The order of the levels of a Coulomb potential with delayed screening

In the continuum in three dimensions, H = −½∇² + V(r) in atomic units, with V(r) = −(1/r + 0.02)e^(−0.02r). A level's label starts with its number of radial nodes plus ℓ + 1. In what order do the lowest levels come, and how short a proof does each step have?

Bounds are rounded outwards (lower ones down, upper ones up), and each staircase's heights away from the curve that it bounds, sometimes with an extra margin. Gaps between levels come from the printed numbers.

At a fixed energy ε, w = √r times the radial function obeys w″ = Qw in the variable ln r, with Q = (ℓ + ½)² + 2r²(V − ε). By Sturm's theorem its zeros count the sector's levels below ε, and raising Q can only remove zeros. So a staircase above Q can prove that one level is below ε, and a staircase below Q that the next is above. The table lists consecutive levels from a validated integration, with the running number of states, not counting spin. It then gives the gap to the next level, between the middles of their intervals and relative to the lower one's binding energy, a separating ε, and the fewest steps found for the two staircases, with at most 60 each and round radii.

level | E between | states | gap | ε | steps
1s | −0.4998 and −0.4997 | 1 | 75% | −0.24 | 5 + 2
2p | −0.124078 and −0.124077 | 4 | 0.14% | – | none found
2s | −0.123908 and −0.123907 | 5 | 57% | −0.07 | 6 + 3
3d | −0.053772 and −0.053771 | 10 | 0.51% | – | none found
3p | −0.053496 and −0.053495 | 13 | 0.26% | – | none found
3s | −0.053357 and −0.053356 | 14 | 47% | −0.032 | 8 + 4
4f | −0.028505 and −0.028504 | 21 | 1.1% | – | none found
4d | −0.028203 and −0.028202 | 26 | 0.73% | – | none found
4p | −0.027996 and −0.027995 | 29 | – | – | –

On a step of height ±k², let a be k times its length in ln r. Then y = w′/w becomes k(y + k tanh a)/(k + y tanh a) for +k², and k(y − k tan a)/(k + y tan a) for −k². A finite first step starts w at y = k, and the last step adds a zero if it's entered with y < −k. A wall is an infinitely high step, which starts w at zero or ends the count. Each row gives the radius where a step ends, its height (proved in interval arithmetic), a, the new y and the zeros so far. The proof itself uses unrounded a and y.

For 1s < −0.24, Q = 0.25 + 0.48r² + (−2r − 0.04r²)e^(−0.02r), and a staircase above Q must give at least one zero:
r | height | a | y | zeros
0.38 | 0.26 | – | 0.5099 | 0
0.91 | −0.44 | 0.5793 | 0.05058 | 0
3.2 | −1.17 | 1.360 | −4.110 | 0
6.5 | 7.64 | 1.959 | 3.389 | 1
∞ | wall | – | – | 1

For 2p > −0.24, Q = 2.25 + 0.48r² + (−2r − 0.04r²)e^(−0.02r), and a staircase below Q must give no zeros:
r | height | a | y | zeros
21 | 0.17 | – | 0.4123 | 0
∞ | 174.743 | – | k ≈ 13.22 | 0

For 2s < −0.07, Q = 0.25 + 0.14r² + (−2r − 0.04r²)e^(−0.02r), and a staircase above Q must give at least two zeros:
r | height | a | y | zeros
0.45 | 0.26 | – | 0.5099 | 0
0.99 | −0.62 | 0.6208 | −0.03637 | 0
3.9 | −1.59 | 1.729 | 6.670 | 1
10 | −5.39 | 2.186 | −3.248 | 1
15.5 | 4.1 | 0.8874 | 13.01 | 2
∞ | wall | – | – | 2

For 3d > −0.07, Q = 6.25 + 0.14r² + (−2r − 0.04r²)e^(−0.02r), and a staircase below Q must give no zeros:
r | height | a | y | zeros
3.5 | 0.981 | – | 0.9905 | 0
14 | −0.766 | 1.213 | −0.3357 | 0
∞ | 6.602 | – | k ≈ 2.569 | 0

For 3s < −0.032, Q = 0.25 + 0.064r² + (−2r − 0.04r²)e^(−0.02r), and a staircase above Q must give at least three zeros:
r | height | a | y | zeros
0.44 | 0.3 | – | 0.5477 | 0
0.97 | −0.6 | 0.6123 | 0.002436 | 0
4.5 | −1.6 | 1.941 | 3.277 | 1
7.2 | −7.4 | 1.279 | −1.152 | 1
21 | −10.6 | 3.485 | −2.652 | 2
26 | −3.4 | 0.3938 | −8.494 | 2
38 | 30.2 | 2.085 | 6.348 | 3
∞ | wall | – | – | 3

For 4f > −0.032, Q = 12.25 + 0.064r² + (−2r − 0.04r²)e^(−0.02r), and a staircase below Q must give no zeros:
r | height | a | y | zeros
6.6 | 1.94 | – | 1.393 | 0
9.4 | −0.61 | 0.2762 | 0.7781 | 0
24.5 | −2.3 | 1.453 | −2.255 | 0
∞ | 5.93 | – | k ≈ 2.435 | 0